The Hartree–Fock weight in 3-hydroxyfuran, from energy moments

3-Hydroxyfuran, C₄H₄O₂, is the planar ring O–CH–C(OH)–CH–CH, numbered 1 to 5 in that order, with O6 on C3. The ring atoms lie on a circle in the yz plane, with z pointing from its centre to O1 and numbers increasing from +z towards +y, and outside bonds are radial (120° angles within substituents, O–H turned towards the next ring atom). It has O1–C2 = 1.35, C2–C3 = 1.38, C3–C4 = 1.44, C4–C5 = 1.38, C5–O1 = 1.34, C3–O6 = 1.34, C–H = 1.09 and O–H = 0.97 Å. Ĥ is the Coulomb Hamiltonian of 8 π electrons (36 more are frozen) in 6 orbitals: π₁² π₂² π₃² π₄² of Hartree–Fock (RHF) in cc-pVDZ, and the 2 virtual π combinations closest to the STO-3G space. Its rounded integrals define a finite-basis problem, not the continuum one. Energies are in mEh, with totals counted from E(RHF) = −303.490 Eh. The Fock levels are π₁ −642 (52% on O1), π₂ −571 (71% on O6), π₃ −368 (47% on C4), π₄ −301 (45% on C2), π₅ 255 (37% on C5) and π₆ 360 (41% on C3). Percentages are uncertified weights of orbitals on atoms and, below, of vectors in excitations i → a of the RHF determinant (only the largest are listed).

ψ is the lowest of 105 ¹A′ states (in Cs), with energy E₀. Bound w = |⟨Φ|ψ⟩|², for the RHF determinant Φ, from its Lanczos coefficients a_k (diagonal) and b_k, which encode its energy moments, and a sharp floor under the second level. Bounds are rounded outwards. Widths are taken from the printed bounds; other table entries, intermediate steps and diagnostics use unrounded values.

As exceptions, (V/D)², the share of the variance and the share of the slack come from the printed numbers.

The second ¹A′ level (34% π₃ → π₅), rounded down, is β = 258. A verified Cholesky factorization of Ĥ − β plus a rank-one term proves that only ψ lies below it (this step needs the whole matrix, and is not timed below). So w is Φ's whole weight below 258. These are the heaviest excitations in ψ, each with the norm V and mean energy D of its part of ĤΦ, and the first-order weight (V/D)² (all uncertified):
excitation | coupling V | energy D | (V/D)² | weight in ψ
π₄² → π₅² | 79 | 650 | 0.015 | 0.017
π₃ π₄ → π₅ π₆ | 84 | 824 | 0.010 | 0.014
π₃² → π₅² | 69 | 809 | 0.0073 | 0.0048
π₃² → π₆² | 60 | 961 | 0.0039 | 0.0045
π₁ π₄ → π₅ π₆ | 56 | 1118 | 0.0025 | 0.0044

Their V² make up 61% of the variance, b₁² = 201.73². With a₁ = 0, Cantelli's inequality gives w ≥ 258²/(258² + 201.73²) ≈ 0.620. Next, a₂ = 905.68, so the Ritz values are 452.84 ∓ √(452.84² + 201.73²) = −42.90 and 948.58. As E₀ is below the first, averaging (Ĥ − 948.58)² in Φ gives w ≤ (201.73² + 948.58²)/991.48² ≈ 0.957 (Gauss). For the other side, the pivots of the Lanczos matrix minus β start from d₁ = −258, with d₂ = 905.68 − 258 + 201.73²/258 = 805.4. Closing the chain with a* = β + b₂²/d₂ = 258 + 392.73²/805.4 = 449.5 makes β an eigenvalue, with the levels −61.2, 258 and 1158.4 (Gauss–Radau) and the lowest eigenvector (1, −0.3034, 0.2333). No spectrum with these moments has less weight below β (Chebyshev–Markov–Stieltjes), so w ≥ 1/(1 + 0.3034² + 0.2333²) ≈ 0.872.

Repeating this for 7 steps (0.3 ms to find a_k and b_k), the lowest levels also enclose E₀ (Lehmann, Ritz). The last column uses the uncertified w = 0.93765:
k | a_k | b_k | d_k | a* | E₀ ≥ | E₀ ≤ | w ≥ | w ≤ | width/(1 − w)
1 | 0 | 202 | −258 | 100 | −157.8 | 0 | 0.620 | 1 | 6.1
2 | 906 | 393 | 805 | 449 | −61.3 | −42.9 | 0.872 | 0.957 | 1.4
3 | 1440 | 634 | 990 | 663 | −51.5 | −47.8 | 0.921 | 0.944 | 0.37
4 | 1847 | 703 | 1183 | 676 | −49.51 | −48.81 | 0.9338 | 0.9393 | 0.088
5 | 1688 | 627 | 1013 | 646 | −49.15 | −49.01 | 0.9368 | 0.9381 | 0.021
6 | 1895 | 1000 | 1249 | 1059 | −49.088 | −49.048 | 0.93740 | 0.93782 | 0.0067
7 | 2049 | 658 | 991 | 694 | −49.0704 | −49.0619 | 0.93759 | 0.93771 | 0.0019

At k = 3, 72% of the slack is in the lower bound, whose spectrum puts 0.038 at 258. The true second level has 3.5×10⁻⁶, and the heaviest excited levels have 0.0092 at 582 (20% π₂ → π₆), 0.011 at 617 (27% π₁ → π₅) and 0.011 at 724 (34% π₃ π₄ → π₅ π₆), uncertified. Lowering β to 104 or 12 would leave w ≥ 0.875 or 0.663. Knowing E₀ = −49.07 would give Eckart's w ≥ 258/307.07 ≈ 0.840, and Gordon's w ≤ 1/(1 + (49.07/201.73)²) ≈ 0.945, and then [0.926, 0.939] at k = 2, [0.9355, 0.9380] at k = 3 and [0.93722, 0.93772] at k = 4.